Raising a lower bound a few operators at a time: two empty orbitals and four lone pairs of thymine with its C5–O6 bond stretched to 3.15 Å

Thymine (C₅H₆N₂O₂, SMILES Cc1c[nH]c(=O)[nH]c1=O, with its heavy atoms numbered from the left), with its C5–O6 bond stretched from 1.21 to 3.15 Å. Its heavy atoms lie in the xy plane. We keep 8 electrons in 6 localized RHF/6-31G orbitals, and freeze the other 58. Filled in the mean field: 1 = sp(C5), 2 = s(O6), 3 = pz(O6), 4 = p(O6). Empty: 5 = pz(C5), 6 = p′(O6).

Let a_p and b_p remove an up and a down electron from orbital p, and E_pq = a_p†a_q + b_p†b_q. Then H = Σ h_pq E_pq + ½ Σ (pq|rs) (E_pq E_rs − δ_qr E_ps) is defined by these rounded integrals, with h_pq = h_qp and (pq|rs) = (qp|rs) = (rs|pq). Any others are set to zero. That can drop small repulsion integrals, apart from their mean field, which we add to h. With that and the rounding, this H is only a model of the active space. Energies are in millihartree.
h11 = −2295, h22 = −5183, h33 = −4529, h44 = −4528, h55 = −1649, h66 = −4522, h12 = −16, h16 = 212, h26 = 51, h35 = 23
(11|11) = 650, (11|22) = 201, (11|33) = 199, (11|44) = 199, (11|55) = 497, (11|66) = 215, (22|22) = 795, (22|33) = 769, (22|44) = 769, (22|55) = 157, (22|66) = 764, (33|33) = 801, (33|44) = 721, (33|55) = 156, (33|66) = 717, (44|44) = 801, (44|55) = 156, (44|66) = 717, (55|55) = 529, (55|66) = 166, (66|66) = 791
(15|15) = 62, (16|16) = 11, (23|23) = 157, (24|24) = 157, (26|26) = 155, (34|34) = 40, (36|36) = 40, (46|46) = 40
(11|16) = 50, (11|26) = −26, (11|35) = 2, (22|16) = −50, (22|26) = 2, (22|35) = −5, (33|16) = −46, (33|35) = −6, (44|16) = −46, (44|35) = −5, (55|16) = 40, (55|26) = −17, (55|35) = 2, (66|16) = −51, (66|26) = −4, (66|35) = −5
(12|26) = −13, (13|36) = −3, (14|46) = −3, (15|23) = 3, (15|56) = 7

E₀ is the lowest energy of this finite-basis H for 8 electrons with total spin 0. ⟨H⟩ is linear in the moments γ_pq = ⟨E_pq⟩ and Γ(pq|rs) = ⟨E_pq E_rs⟩ − δ_qr γ_ps, the spin-free one- and two-electron reduced density matrices (RDMs). As H is real, we can take the state to be real, with γ_pq = γ_qp and Γ(pq|rs) = Γ(rs|pq) = Γ(qp|sr). Minimizing ⟨H⟩ over all values of the moments that meet a chosen set of necessary conditions is a semidefinite program, and gives a lower bound (the variational 2-RDM method, or bootstrap).

Our operators are the excitations E_pq, the triplet excitations M_pq = √6 b_p†a_q, the singlet pairs S_pq = b_q a_p + b_p a_q, the triplet pairs T_pq = √6 a_q a_p, the hole pairs S† and T†, and c_p = √2 a_p and c†. The square roots only clear fractions. Averaging a state over all directions of its spin leaves γ and Γ unchanged, so we always do so, for trial states too. Then γ and Γ determine the averages of our operators' products. Normal ordering gives
⟨E_pq†E_rs⟩ = δ_pr γ_qs + Γ(qp|rs)
⟨M_pq†M_rs⟩ = 3δ_pr γ_qs − Γ(qp|rs) − 2Γ(qs|rp)
⟨S_pq†S_rs⟩ = Γ(pr|qs) + Γ(ps|qr)
For holes, add 2δ_pq w_rs + 2δ_rs w_pq − δ_ps w_rq − δ_rq w_ps to each Γ(pq|rs), where w = δ − γ.

The N-representability conditions that we impose are:
- Sum rules, two for the number of electrons and one for the total spin: Σ γ_pp = 8, Σ_r Γ(pq|rr) = 7γ_pq and Σ_r Γ(pr|rq) = −2γ_pq.
- Box bounds: 0 ≤ γ_pp ≤ 2, 0 ≤ Γ(pp|qq) ≤ 4, and any other γ is within ±1 and Γ within ±2.
- ⟨A†A⟩ ≥ 0 for each single operator A above.
- The square O†O has ⟨O†O⟩ ≥ 0 for every real combination O of the operators in a chosen basis, so that their moment matrix ⟨A†B⟩ is positive semidefinite. It has a block for each type of operator, and the constant 1 counts as type E. Complete blocks give the P (S, T), Q (S†, T†) and G (E, M) conditions.

This H is small enough to diagonalize, so we do that first. To make a trial state, we take the main kets of the exact lowest state, and optimize and round their amplitudes. This trial state, which we don't normalize, gives an upper bound. In its kets, pq creates the singlet pair a_p†b_q† + a_q†b_p†, and pp creates a_p†b_p†.
ψ = 50|11 22 33 44⟩ − 23|11 22 33 66⟩ − 19|11 22 44 66⟩ − 5|22 33 44 55⟩ + 2|22 33 55 66⟩ + 2|22 44 55 66⟩ − |11 33 44 66⟩ + |16 22 33 44⟩
Its energy is U ≈ −19341.132, and its correlation energy, counted from its first ket, is 42. The orbitals hold 1.98, 2.00, 1.79, 1.69, 0.02 and 0.53 electrons, each rounded separately. By the gap we mean U minus the lower bound, and by a gain or loss a rise or fall of the lower bound. We also solve with complete blocks beforehand, and use that bound and E₀ to judge our progress and decide when to stop.

We start with the operators that come nearest to annihilating ψ, those whose ⟨A†A⟩ in ψ is under 0.1 times its average over all states with this number and spin:
Block E: E12, E13, E14, E15, E16, E21, E23, E24, E25, E26, E35, E45, E55, E65
Block M: all but M31, M32, M34, M36, M41, M42, M43, M46, M51, M52, M53, M54, M56, M61, M62, M63 and M64
Block S: S15, S25, S35, S45, S55, S56
Block S†: all but S33†, S35†, S44†, S45†, S55†, S56† and S66†
Block T: T15, T25, T35, T45, T56
Block T†: all but T16†, T35†, T45† and T56†
Block c: c5
Block c†: c1†, c2†
The bound is then −21417.

At each step we look for single operators or small groups that would rule out the current minimizer, and shortlist them, mainly by cheap estimates that use ψ. We try each candidate by solving again, and keep the one that raises the bound most per operator. Those that we show or work through are picked afterwards: the winner, and a sample that favours large gains and violations. Choices are made before rounding, and ties or very near ties are broken arbitrarily. Gains, losses and computed bounds follow from the rounded gaps, so a very small gain or loss shows as zero. Moments, matrix entries, weights and other diagnostics are each rounded from unrounded values, so they can disagree in the last digits, or show as zero when small. Numbers are computed in floating point unless they are called proved. Proved bounds are rounded outwards, and the windows between them come from the printed numbers, as do percentages. By the minimizer we mean the optimal moments, taken near their analytic centre if they aren't unique.

The dual solution is a certificate: it writes ⟨H⟩ as the bound plus nonnegative terms, such as weighted squares. A term's slack is its value in ψ, so the slacks add up to the gap and show where the bound, or ψ, falls short. In a tight certificate, an operator's square can therefore have a large weight only if the operator nearly annihilates ψ. A certificate's split into squares isn't unique, so squares that we quote in different places can come from different splits.

Step 1. The gap is 2076. We try 29 candidates, and show 12.
(a) The minimizer has Γ(34|34) = −2 (0.26 in ψ; coefficient 40 in ⟨H⟩, counting every term with this moment), Γ(36|36) = −2 (−0.56 in ψ; coefficient 40 in ⟨H⟩), γ66 = 1.93 (0.53 in ψ), γ33 = 1.05, γ44 = 1.00, Γ(33|33) = 0.10, Γ(44|44) = 0.01, Γ(46|46) = −2 and Γ(66|66) = 1.86. For O = S33† + S44† + S66†,
⟨O†O⟩ = [4 − 4γ33 + 2Γ(33|33)] + [4 − 4γ44 + 2Γ(44|44)] + [4 − 4γ66 + 2Γ(66|66)] + 4Γ(34|34) + 4Γ(36|36) + 4Γ(46|46) = 0.00 + 0.02 + 0.00 − 8.00 − 8.00 − 8.00 = −23.98, against 0.1 in ψ.
Adding S33†, S44† and S66† would constrain Γ(24|24), Γ(23|23), Γ(26|26), Γ(34|34) and 5 more, whose box-bound terms have slack 316 + 316 + 305 + 90 + 156 = 1183. They gain 1231, and separately they gain 326, 326 and 339.
(b) The minimizer has Γ(14|64) = 2 (0.01 in ψ; coefficient −6 in ⟨H⟩). For A = M14 and B = M46,
⟨A†A⟩ = 3γ44 − 2Γ(11|44) − Γ(14|41) = 0.00
⟨A†B⟩ = −3Γ(14|64) = −6, ⟨B†B⟩ = 3γ66 − 2Γ(44|66) − Γ(46|64) = 2.96
So O = A + 0.8B has ⟨O†O⟩ = −7.7, against 0.59 in ψ.
Adding M46 would constrain Γ(14|64), whose box-bound term has slack 12. It gains 11.
Gains from other candidates: the constant → 11; E42 → 300; E62 → 304; M42 → 303; M61 → 29; M62 → 311; M64 → 7; S11 → 124; S33† and S44† → 732; S44† → 326.
We keep S33†, S44† and S66†. The new certificate has S66† in the square of S22† + 0.43 S66† + 0.26 S33† + 0.26 S44† + …, with weight 91, and its cross terms with S66† supply all of the coefficient 155 of Γ(26|26) in ⟨H⟩.

If a square averages to −v at the minimizer, forcing it up to zero should raise the bound by about kv²/2, where k is its stiffness. A new operator often gains more than that, since it allows other squares too. One extra solve gives the stiffness of every square: 1/k = gᵀ(∇²Φ)⁻¹g, where g is the gradient of that average with respect to the independent moments, and Φ = −μ Σ log det is the interior-point solver's barrier, summed over the blocks and scalar inequalities, at the central path's point with μ = gap/200. These estimates can be a poor guide, so we leave them out at steps where box bounds account for much of the gap, and out of a step's table, or its set of worked examples, if that has an estimate far above the gap.

Step 2. The gap is 845. We try 30 candidates, and show 9.
Terms with most slack, taking at most one from each block: the square of S55† with weight 163 has 647.
(a) The minimizer has Γ(15|65) = −2 (0.00 in ψ; coefficient 14 in ⟨H⟩), Γ(55|66) = 1.97 (0.01 in ψ), γ11 = 1.01, γ55 = 1.00, Γ(11|55) = 0.03, Γ(15|51) = −0.02 and Γ(56|65) = −0.98. For O = M65 − 0.8 M51,
⟨O†O⟩ = [3γ55 − 2Γ(55|66) − Γ(56|65)] + 0.64[3γ11 − 2Γ(11|55) − Γ(15|51)] + 4.8Γ(15|65) = 0.04 + 1.91 − 9.60 = −7.65, against 3.8 in ψ.
Adding M51 would give the enlarged matrix the lowest eigenvalue −6.5, whose eigenvector's square has stiffness 3.9, which suggests a gain of 82. It gains 88.
(b) The minimizer has Γ(33|44) = 0.17 (2.95 in ψ) and Γ(44|55) = 1.88 (0.03 in ψ). For A = E11, B = E44, C = E55 and D = E33,
⟨A†A⟩ = γ11 + Γ(11|11) = 1.05
⟨A†B⟩ = Γ(11|44) = 1.13, ⟨B†B⟩ = γ44 + Γ(44|44) = 1.01
⟨A†C⟩ = Γ(11|55) = 0.03, ⟨B†C⟩ = Γ(44|55) = 1.88, ⟨C†C⟩ = γ55 + Γ(55|55) = 1.00
⟨A†D⟩ = Γ(11|33) = 1.97, ⟨B†D⟩ = Γ(33|44) = 0.17, ⟨C†D⟩ = Γ(33|55) = 1.12, ⟨D†D⟩ = γ33 + Γ(33|33) = 1.25
So O = A − B + C − 0.9D has ⟨O†O⟩ = −7.1, against 2.4 in ψ.
Adding E11, E33 and E44 would give eigenvalue −2.0 and stiffness 72, so we expect 144. They gain 482, and separately they gain 0, 4 and 3.
Gains from other candidates: E11 → 0; E33 and E44 → 14; E51 → 100; S11 → 123; S13 → 1; S16 → 27; S55† → 152.
We keep E11, E33 and E44. The sum E11 + E55 counts the electrons in sp(C5) and pz(C5) together, and that number fluctuates much less than its parts: its variance is 0.00058 in ψ, against 0.039 for E11 alone. The new certificate has E11 in the square of E11 + 0.95 E55 − 0.61 E33 + 0.23 E16 + …, with weight 154, and its cross terms with E11 supply 69 of the coefficient 100 of Γ(11|16) in ⟨H⟩.

Step 3. The gap is 363. We try 24 candidates, and show 13.
Slack in each block or other part of the certificate, leaving out any that rounds to zero: box bounds 152, single operators 104, E 51, M 4, S 1, S† 51.
Terms with most slack: 62(2 + Γ(15|15)) has 112; the square of S55† with weight 26 has 102.
(a) The minimizer has γ55 = 1.00 (0.02 in ψ), Γ(11|11) = 0.26 (1.98 in ψ), γ11 = 1.12, Γ(11|55) = 0.66 and Γ(55|55) = 0.00. For O = E55 + 0.8 E11 − 1.7,
⟨O†O⟩ = [γ55 + Γ(55|55)] + 0.64[γ11 + Γ(11|11)] + 2.89 + 1.6Γ(11|55) − 3.4γ55 − 2.72γ11 = 1.00 + 0.88 + 2.89 + 1.06 − 3.40 − 3.05 = −0.62, against 0.011 in ψ.
Adding the constant gains 204.
(b) The minimizer has Γ(15|15) = −2 (−0.19 in ψ; coefficient 62 in ⟨H⟩). For O = S11† + S55†,
⟨O†O⟩ = [4 − 4γ11 + 2Γ(11|11)] + [4 − 4γ55 + 2Γ(55|55)] + 4Γ(15|15) = 0.04 + 0.00 − 8.00 = −7.96, against 3.2 in ψ.
Adding S55† would constrain Γ(15|15) and Γ(15|65), whose box-bound terms have slack 112 + 28 = 140. It gains 152.
(c) For O = S55 + 0.9 S11,
⟨O†O⟩ = 2Γ(55|55) + 1.62Γ(11|11) + 3.6Γ(15|15) = 0.00 + 0.42 − 7.20 = −6.78, against 2.5 in ψ.
Adding S11 would constrain Γ(15|15), whose box-bound term has slack 112. It gains 119.
Gains from other candidates: E51 → 128; E56 → 21; E66 → 204; M31 → 6; M51 → 101; M56 → 24; S12 → 0; S35† → 0; T35† → 0; T56† → 3.
We keep the constant.

Step 4. The gap is 159.0. We try 24 candidates, and show 9.
Terms with most slack: 62(2 + Γ(15|15)) has 112; 14(2 + Γ(15|65)) has 28.
(a) The minimizer has Γ(15|23) = −2 (0.00 in ψ; coefficient 6 in ⟨H⟩), Γ(15|65) = −2 (0.00 in ψ; coefficient 14 in ⟨H⟩), γ11 = 1.98, γ33 = 1.79, γ55 = 0.01, Γ(15|51) = 0.00, Γ(23|32) = −1.79, Γ(23|56) = 0.00 and Γ(56|65) = −0.01. For O = E23 + E51 + E65,
⟨O†O⟩ = [γ33 + Γ(23|32)] + [γ11 + Γ(15|51)] + [γ55 + Γ(56|65)] + 2Γ(15|23) + 2Γ(23|56) + 2Γ(15|65) = 0.00 + 1.98 + 0.00 − 4.00 + 0.00 − 4.00 = −6.02, against 2.0 in ψ.
Adding E51 would constrain Γ(15|15), Γ(15|65) and Γ(15|23), whose box-bound terms have slack 112 + 28 + 12 = 152. It gains 140.8.
(b) The minimizer has Γ(15|15) = −2 (−0.19 in ψ; coefficient 62 in ⟨H⟩), Γ(11|11) = 1.97 and Γ(55|55) = 0.00. For O = S11† + 0.6 S55†,
⟨O†O⟩ = [4 − 4γ11 + 2Γ(11|11)] + 0.36[4 − 4γ55 + 2Γ(55|55)] + 2.4Γ(15|15) = 0.02 + 1.43 − 4.80 = −3.35, against 1.0 in ψ.
Adding S55† would constrain Γ(15|15) and Γ(15|65), whose box-bound terms have slack 112 + 28 = 140. It gains 141.9.
Gains from other candidates: E56 → 26.9; M31 → 5.9; M51 → 128.1; M52 → 3.2; M56 → 26.8; S16 → 27.5; S35† → 0.0.
We keep S55†, which puts a singlet pair into pz(C5). To see why S11† and S55† go together, note that S11†|22 33 44 55⟩ = S55†|11 22 33 44⟩. These kets have amplitudes −5 and 50 in ψ, so they cancel in S11† + 0.1 S55†. Its square averages to 0.00015 in ψ, against 0.039 for S11† alone. The new certificate has S55† in the square of S11† + 0.23 S16† + 0.14 S55†, with weight 108, and its cross terms with S55† supply all of the coefficient 62 of Γ(15|15) in ⟨H⟩.

Step 5. The gap is 17.14. We try 24 candidates, and show 9.
Slack by part: box bounds 12.0, E 1.7, M 0.4, S† 3.0.
(a) The minimizer has Γ(15|23) = −2 (0.00 in ψ; coefficient 6 in ⟨H⟩), γ22 = 2.00, γ55 = 0.03, Γ(15|51) = −0.01 and Γ(23|32) = −1.78. For O = E15 + E32,
⟨O†O⟩ = [γ55 + Γ(15|51)] + [γ22 + Γ(23|32)] + 2Γ(15|23) = 0.02 + 0.22 − 4.00 = −3.76, against 0.23 in ψ.
Adding E32 would constrain Γ(15|23), whose box-bound term has slack 12.0. It gains 11.61.
(b) The minimizer has Γ(15|23) = −2 (0.00 in ψ; coefficient 6 in ⟨H⟩). For A = M25 and B = M31,
⟨A†A⟩ = 3γ55 − 2Γ(22|55) − Γ(25|52) = 0.00
⟨A†B⟩ = −Γ(13|25) − 2Γ(15|23) = 4, ⟨B†B⟩ = 3γ11 − 2Γ(11|33) − Γ(13|31) = 0.56
So O = A − 0.9B has ⟨O†O⟩ = −6.7, against 0.51 in ψ.
Adding M31 would constrain Γ(15|23), whose box-bound term has slack 12.0. It gains 6.04.
(c) The minimizer has Γ(56|56) = 1.69 (0.00 in ψ; coefficient 0 in ⟨H⟩), Γ(55|55) = 0.01 and Γ(66|66) = 0.51. For O = S55 − 0.9 S66,
⟨O†O⟩ = 2Γ(55|55) + 1.62Γ(66|66) − 3.6Γ(56|56) = 0.02 + 0.83 − 6.08 = −5.23, against 0.89 in ψ.
Adding S66 gains 2.14.
Gains from other candidates: E51 → 12.20; E54 → 1.03; M56 → 2.22; S16 → 0.25; T12 → 0.00; T35† → 0.00.
We keep E51, which moves an electron from sp(C5) to pz(C5). Note that E15|22 33 44 55⟩ = E51|11 22 33 44⟩. These kets have amplitudes −5 and 50 in ψ, so they cancel in E15 + 0.1 E51. Its square averages to 0.00007 in ψ, against 0.019 for E15 alone. The new certificate has E51 in the square of E15 + 0.52 E23 + 0.46 E65 + 0.16 E51 + …, with weight 35, and its cross terms with E51 supply all of the coefficient 6 of Γ(15|23) in ⟨H⟩.

Step 6. The gap is 4.94. We try 24 candidates, and show 5.
(a) The minimizer has Γ(56|56) = 1.65 (0.00 in ψ; coefficient 0 in ⟨H⟩), γ55 = 0.04, γ66 = 0.52, Γ(55|66) = 0.07 and Γ(56|65) = −0.02. For O = M65 + 0.9 M56,
⟨O†O⟩ = [3γ55 − 2Γ(55|66) − Γ(56|65)] + 0.81[3γ66 − 2Γ(55|66) − Γ(56|65)] − 5.4Γ(56|56) = 0.00 + 1.17 − 8.91 = −7.74, against 1.3 in ψ.
Adding M56 would give eigenvalue −4.3 and stiffness 1.3, so we expect 12, except that a gain can't exceed the gap. It gains 1.93.
(b) The minimizer has Γ(45|45) = −0.73 (0.00 in ψ; coefficient 0 in ⟨H⟩), γ44 = 1.71, Γ(44|55) = 0.07 and Γ(45|54) = −0.04. For O = M45 − 0.4 M54,
⟨O†O⟩ = [3γ55 − 2Γ(44|55) − Γ(45|54)] + 0.16[3γ44 − 2Γ(44|55) − Γ(45|54)] + 2.4Γ(45|45) = 0.02 + 0.80 − 1.75 = −0.93, against 0.81 in ψ.
Adding M54 would give eigenvalue −0.82 and stiffness 2.4, so we expect 0.81. It gains 1.12.
(c) The minimizer has Γ(55|55) = 0.02 and Γ(66|66) = 0.48. For O = S55 − 0.9 S66,
⟨O†O⟩ = 2Γ(55|55) + 1.62Γ(66|66) − 3.6Γ(56|56) = 0.04 + 0.78 − 5.94 = −5.12, against 0.89 in ψ.
Adding S66 would give eigenvalue −2.8 and stiffness 3.4, so we expect 13, except that a gain can't exceed the gap. It gains 1.83.
Gains from other candidates: E56 → 1.94; S16 → 0.24.
We keep E56, which moves an electron from p′(O6) to pz(C5). The new certificate has E56 in the square of E25 + 0.99 E15 − 0.89 E65 + 0.1 E56 + …, with weight 7.7.

Step 7. The gap is 3.00. We try 30 candidates, and show 10.
Terms with most slack: the square of E55 + 0.76 E11 + 0.16 E16 − 1.52 + … with weight 454 has 1.4; the square of S11† + 0.41 S16† − 0.16 S26† − 0.14 S12† + … with weight 65 has 0.7.
add | lowest eigenvector of the enlarged matrix | eigenvalue −v | eigenvector's square in ψ | k | kv²/2 | gain
E31 | E15 − 0.2 E31 + 0.1 E51 − 0.1 E65 + … | −0.0060 | 0.0093 | 20 | <0.01 | 0.01
E53, E61, E66 | 0.6 E55 + 0.6 E11 − 0.3 E33 − 0.3 E44 + … | −0.026 | 0.021 | 56 | 0.02 | 1.47
E61 | 0.5 E55 + 0.4 E16 + 0.07 E61 − 0.6 + … | −0.0066 | 0.020 | 8.8 | <0.01 | 1.24
E61, E66 | 0.6 E55 + 0.6 E11 − 0.3 E33 − 0.3 E66 + … | −0.021 | 0.019 | 26 | 0.01 | 1.25
M56 | M65 − 0.2 M15 + 0.1 M25 + 0.1 M56 + … | −0.016 | 0.064 | 2.9 | <0.01 | 0.01
M61 | 0.9 M11 − 0.4 M33 − 0.2 M66 + 0.1 M61 + … | −0.046 | 0.070 | 6.7 | 0.01 | 0.16
S11 | S55 + 0.1 S11 + … | −0.024 | 0.0017 | 700 | 0.20 | 0.39
S13 | S15 + 0.1 S56 + 0.06 S13 + … | −0.0064 | 0.0065 | 20 | <0.01 | 0.09
S45† | S34† − 0.1 S45† | −0.0058 | 0.0059 | 200 | <0.01 | 0.02
T56† | 0.9 T15† + 0.5 T36† − 0.1 T56† + … | −0.045 | 0.065 | 69 | 0.07 | 0.24
We keep E61, which moves an electron from sp(C5) to p′(O6). The new certificate has E61 in the square of E55 + 0.82 E11 + 0.15 E16 + 0.013 E61 − 1.6 + …, with weight 465, and its cross terms with E61 supply 1.8 of the coefficient 11 of Γ(16|16) in ⟨H⟩.

Step 8. The gap is 1.761. We try 29 candidates, and show 9.
Slack by part: E 1.26, M 0.18, S 0.01, S† 0.29, T† 0.02.
Terms with most slack: the square of E55 + 0.82 E11 + 0.14 E16 − 1.6 + … with weight 467 has 0.75; the square of S11† + 0.22 S16† + 0.11 S55† − 0.07 S26† + … with weight 86 has 0.25; the square of M25 − 0.68 M65 + 0.12 M15 + 0.06 M23 + … with weight 7.5 has 0.16.
add | eigenvector | −v | in ψ | k | kv²/2 | gain
E32 | 0.9 E15 − 0.3 E23 + 0.2 E32 + 0.1 E51 + … | −0.0084 | 0.0074 | 790 | 0.028 | 0.142
E53 | 0.6 E55 + 0.4 E11 + 0.06 E53 − 0.6 + … | −0.0053 | 0.014 | 78 | 0.001 | 0.215
M36, M63 | 0.8 M65 − 0.6 M36 + 0.3 M63 + 0.04 M13 + … | −0.14 | 0.037 | 0.00062 | <0.001 | 0.056
S11 | S55 − 0.2 S35 + 0.1 S11 | −0.020 | 0.0019 | 550 | 0.11 | 0.540
S13 | S15 + 0.09 S13 + 0.08 S56 + … | −0.015 | 0.015 | 22 | 0.002 | 0.175
S33 | S35 + 0.1 S55 + 0.09 S33 | −0.0074 | 0.045 | 460 | 0.013 | 0.010
S35† | 0.8 S11† − 0.5 S35† − 0.3 S12† + 0.1 S55† + … | −0.059 | 0.052 | 0.048 | <0.001 | 0.003
T13 | T15 + 0.09 T13 − 0.04 T56 + … | −0.041 | 0.042 | 69 | 0.058 | 0.180
T56† | T36† − 0.09 T56† + 0.06 T15† + 0.04 T13† + … | −0.037 | 0.035 | 58 | 0.040 | 0.158
We keep S11, which takes a singlet pair from sp(C5). Note that S55|22 33 44 55⟩ = S11|11 22 33 44⟩. These kets have amplitudes −5 and 50 in ψ, so they cancel in S55 + 0.1 S11. Its square averages to 0.00013 in ψ, against 0.039 for S55 alone. The new certificate has S11 in the square of S55 + 0.1 S11, with weight 49, and its cross terms with S11 supply 20 of the coefficient 62 of Γ(15|15) in ⟨H⟩.

Step 9. The gap is 1.221. We try 30 candidates, and show 10.
Slack by part: E 0.77, M 0.16, S 0.02, S† 0.24, T† 0.03.
Terms with most slack: the square of E55 + 0.91 E11 + 0.13 E16 − 1.79 + … with weight 237 has 0.27; the square of S11† + 0.26 S16† + 0.11 S55† − 0.06 S33† + … with weight 84 has 0.22.
add | eigenvector | −v | in ψ | k | kv²/2 | gain
E53 | 0.6 E55 + 0.4 E11 + 0.06 E53 − 0.7 + … | −0.0043 | 0.012 | 270 | 0.002 | 0.218
M36, M63 | 0.7 M65 − 0.6 M36 − 0.3 M15 + 0.3 M63 + … | −0.16 | 0.031 | 0.00047 | <0.001 | 0.054
M53 | 0.7 M55 − 0.6 M33 − 0.3 M35 + 0.1 M53 + … | −0.053 | 0.071 | 12 | 0.017 | 0.086
M63 | M65 + 0.1 M13 − 0.09 M15 + 0.09 M63 + … | −0.032 | 0.075 | 8.3 | 0.004 | 0.054
S16 | 0.9 S55 − 0.4 S35 + 0.2 S16 + 0.1 S11 | −0.018 | 0.022 | 0.14 | <0.001 | 0.206
S33, S66 | S35 + 0.1 S33 + 0.1 S66 + 0.03 S55 + … | −0.026 | 0.050 | 0.015 | <0.001 | 0.037
S35† | 0.7 S11† − 0.5 S35† + 0.4 S16† − 0.3 S12† + … | −0.071 | 0.059 | 0.013 | <0.001 | 0.011
S45† | S34† − 0.07 S45† | −0.0017 | 0.0016 | 560 | 0.001 | 0.004
T13 | T15 − 0.1 T56 + 0.09 T13 + … | −0.039 | 0.039 | 10 | 0.008 | 0.164
T56† | T36† + 0.09 T15† + 0.09 T13† − 0.09 T56† + … | −0.034 | 0.032 | 12 | 0.007 | 0.131
We keep E53, which moves an electron from pz(O6) to pz(C5).

Step 10. The gap is 1.003. We try 29 candidates, and show 9.
(a) The minimizer has Γ(15|65) = −0.043 (0.00 in ψ; coefficient 14 in ⟨H⟩), Γ(11|11) = 1.96, Γ(11|16) = 0.02, Γ(11|66) = 0.98, Γ(15|15) = −0.194, Γ(16|61) = −0.49 and Γ(55|55) = 0.0192. For O = S55 + 0.2 S16 + 0.1 S11,
⟨O†O⟩ = 2Γ(55|55) + 0.04[Γ(11|66) + Γ(16|61)] + 0.02Γ(11|11) + 0.8Γ(15|65) + 0.4Γ(15|15) + 0.08Γ(11|16) = 0.0384 + 0.0196 + 0.0392 − 0.0344 − 0.0776 + 0.0016 = −0.0132, against 0.021 in ψ.
Adding S16 would give eigenvalue −0.015 and stiffness 0.44, so we expect less than 0.001. It gains 0.186.
(b) The minimizer has Γ(15|23) = −0.04 (0.00 in ψ; coefficient 6 in ⟨H⟩) and Γ(15|65) = −0.04 (0.00 in ψ; coefficient 14 in ⟨H⟩). For A = E15, B = E32, C = E51 and D = E56,
⟨A†A⟩ = γ55 + Γ(15|51) = 0.0227
⟨A†B⟩ = Γ(15|23) = −0.040, ⟨B†B⟩ = γ22 + Γ(23|32) = 0.20
⟨A†C⟩ = Γ(15|15) = −0.194, ⟨B†C⟩ = Γ(15|32) = 0.00, ⟨C†C⟩ = γ11 + Γ(15|51) = 1.97
⟨A†D⟩ = Γ(15|65) = −0.043, ⟨B†D⟩ = Γ(23|56) = 0.00, ⟨C†D⟩ = γ16 + Γ(15|56) = 0.02, ⟨D†D⟩ = γ66 + Γ(56|65) = 0.50
So O = A + 0.2B + 0.1C + 0.1D has ⟨O†O⟩ = −0.0076, against 0.014 in ψ.
Adding E32 would give eigenvalue −0.0081 and stiffness 64, so we expect 0.002. It gains 0.130.
Gains from other candidates: E31 → 0.003; M31 → 0.000; M36, M51 and M63 → 0.000; M51 and M63 → 0.000; S35† → 0.002; T16† → 0.005; T35† → 0.000.
We keep S16, which takes a singlet pair from sp(C5) and p′(O6). The new certificate has S16 in the square of S55 + 0.1 S11 + 0.03 S16, with weight 62, and its cross terms with S16 supply 6.6 of the coefficient 14 of Γ(15|65) in ⟨H⟩.

With 14 operators added, the bound is −19341.949 and the gap is 0.817. We stop here, because little is left to gain in this way.

To judge what completing one block would gain, we can add up kv²/2 over the negative eigenvectors that it would have at the last minimizer:
block | lowest eigenvalue | Σ kv²/2 | gain
E | −0.053 | 0.001 | 0.124
M | −0.10 | <0.001 | 0.073
S | −0.0086 | <0.001 | 0.013
S† | −0.030 | <0.001 | 0.002
T | −0.00055 | <0.001 | 0.000
T† | −0.0062 | <0.001 | 0.011
Completing every block, which gives all of P, Q and G, would leave a gap of 0.586. Adding the T1 and T2 conditions as well, ⟨O†O + OO†⟩ ≥ 0 for every cubic O, would leave 0.183.

To see which of the first 9 choices still matter, we take each out of the final basis in turn:
operators | gain when added | loss if removed now
S33†, S44†, S66† | 1231 | 1200
E11, E33, E44 | 482 | 665
1 | 204 | 196.5
S55† | 141.9 | 5.20
E51 | 12.20 | 11.85
E56 | 1.94 | 0.774
E61 | 1.24 | 1.554
S11 | 0.540 | 0.729
E53 | 0.218 | 0.198

The sum-of-squares certificate for the conditions that we chose, rounded to rational numbers and verified in exact arithmetic, proves E₀ ≥ −19341.949. These are some of its main squares:
weight | operator | slack
355 | E55 + 0.94 E11 + 0.17 E16 − 1.87 + … | 0.12
289 | S22† + 0.14 S33† + 0.14 S44† + 0.13 S66† + … | 0.01
91 | S11† + 0.21 S16† + 0.1 S55† − 0.03 S12† + … | 0.17
62 | S55 + 0.1 S11 + 0.03 S16 | 0.03
7.1 | S33† + 0.65 S66† + 0.63 S44† − 0.16 S16† + … | 0.01
3.8 | S44† + 0.45 S66† − 0.11 S16† + … | 0.003
The sum E11 + E55 counts the electrons in sp(C5) and pz(C5) together, and that number fluctuates much less than its parts: its variance is 0.00058 in ψ, against 0.038 for E55 alone.

With the trial state, we have proved −19341.949 ≤ E₀ ≤ −19341.131, a window of 0.818, or 1.9% of ψ's correlation energy. Our earlier diagonalization gave E₀ ≈ −19341.311, so the lower bound is off by 0.638 and the upper by 0.180.